Delsarte–Yudin bounds for 56 quaternionic lines on ℍP³ with the Yukawa repulsion exp(−3r)/r

N = 56 lines in quaternionic 4-space act as classical particles. Unit vectors x and y have the distance r = √(1 − |⟨x,y⟩|²). The energy E sums exp(−3r)/r over all 1540 pairs, and E₀ is its minimum.

Bounds are rounded outwards (lower ones down, upper ones up). Gaps come from the printed bounds, and shares of the gap are rounded so that they add up.

Write exp(−3r)/r as f(t), with t = |⟨x,y⟩|². The zonal polynomials of ℍP³ are P₁ = (4t − 1)/3, P₂ = (15t² − 9t + 1)/7, P₃ = (55t³ − 55t² + 15t − 1)/14, P₄ = (1001t⁴ − 1430t³ + 660t² − 110t + 5)/126, … By the addition theorem, each structure factor S_k = 1 + (1/28) Σ_pairs P_k(t) is a sum of squares. For h = Σ c_k P_k,
E = 1568 c₀ − 28 h(1) + Σ_pairs (f − h) + 28 Σ_(k≥1) c_k S_k,
so E₀ ≥ 1568 c₀ − 28 h(1) if h ≤ f and c₁, c₂, … ≥ 0.

Where should h touch f? The uniform moments are ⟨t^j⟩ = 1/4, 1/12, 1/30, … If S₁ to S_m vanished, a particle's 55 partners would have Σ t^j = 56⟨t^j⟩ − 1 = 13, 11/3, 13/15, … up to j = m. Rule m, the Gauss or Radau quadrature for these sums, puts w partners at each root t of a polynomial. As f's derivatives are nonnegative, its Hermite interpolant there is an h ≤ f. Each has c_k ≥ 0, and proves E₀ ≥ 28 Σ w f. The last column is the rule's own 1 + Σ w P_(m+1)(t), which no real configuration can make negative. All entries are calculated from the unrounded t and w.
m | polynomial | t (w) | f(t) | lower bound | S_(m+1)
1 | 55t − 13 | 0.236 (55) | 0.08318 | 128.09 | −1.3
2 | t(39t − 11) | 0 (8.91), 11/39 (46.09) | 0.04979, 0.09290 | 132.305 | 0.66
At m = 3, 15t² − 1 has a root outside (0, 1). Rule 2 has S₄ = 1.6, S₅ = 0.63, S₆ = 1.1, S₇ = 0.96, S₈ = 1.0, and nothing negative up to k = 14, so by duality those degrees add nothing.

For an explicit h of degree 2, round the nodes to 0, 0.3, 0.3 (doubled where h is tangent). Calculated unrounded and shown to 6 decimals, f's divided differences are
order 0: 0.049787, 0.097136, 0.097136
order 1: 0.15783, 0.243533
order 2: 0.285675
h = 0.049787 + 0.15783t + 0.285675t(t − 0.3)
= 0.049787 + 0.072127t + 0.285675t²
= 0.091625 + 0.182649 P₁ + 0.133315 P₂.
Here f − h = t(t − 0.3)² f⁽³⁾(ξ)/6 ≥ 0, h(1) = 0.40759 and E₀ ≥ 132.25.

The best of 594 numerical descents has, numerically, 56 inequivalent sites, with t from 0.0003 to 0.372. Its verified energy gives 132.305 ≤ E₀ ≤ 132.733. Random positions average 147.03, so the correlation energy (the amount that the upper bound saves) is 14.30. Relative to the correlation energy, the gap is 32% at degree 1 and 3.0% at 2.

Of the remaining gap of 0.428, Σ (f − h) supplies 93.1% (all shares are uncertified, and from unrounded values). Here the trial's pairs are assigned to the relaxed optimum's nearest shell in t:
r | partners, relaxed | partners, trial | share of gap
0.847 | 46.1 | 45.11 | 61.3%
1.000 | 8.91 | 9.89 | 31.8%
The S_k supply 6.9%. Forbidding P_k at degree 2 adds the last column to the relative gap. A 0 means zero within the solvers' tolerance.
k | c_k | relaxed S_k | trial S_k | share of gap | loss
1 | 0.179 | 0 | 9.2×10⁻⁵ | 0.1% | 389%
2 | 0.126 | 0 | 0.0081 | 6.8% | 29%

No slack term can exceed the gap, so a ground state has every r ≥ 0.4 (by interval bounds on the last f − h; the trial's least is 0.793) and S₁ ≤ 0.428/(28c₁) ≤ 0.086.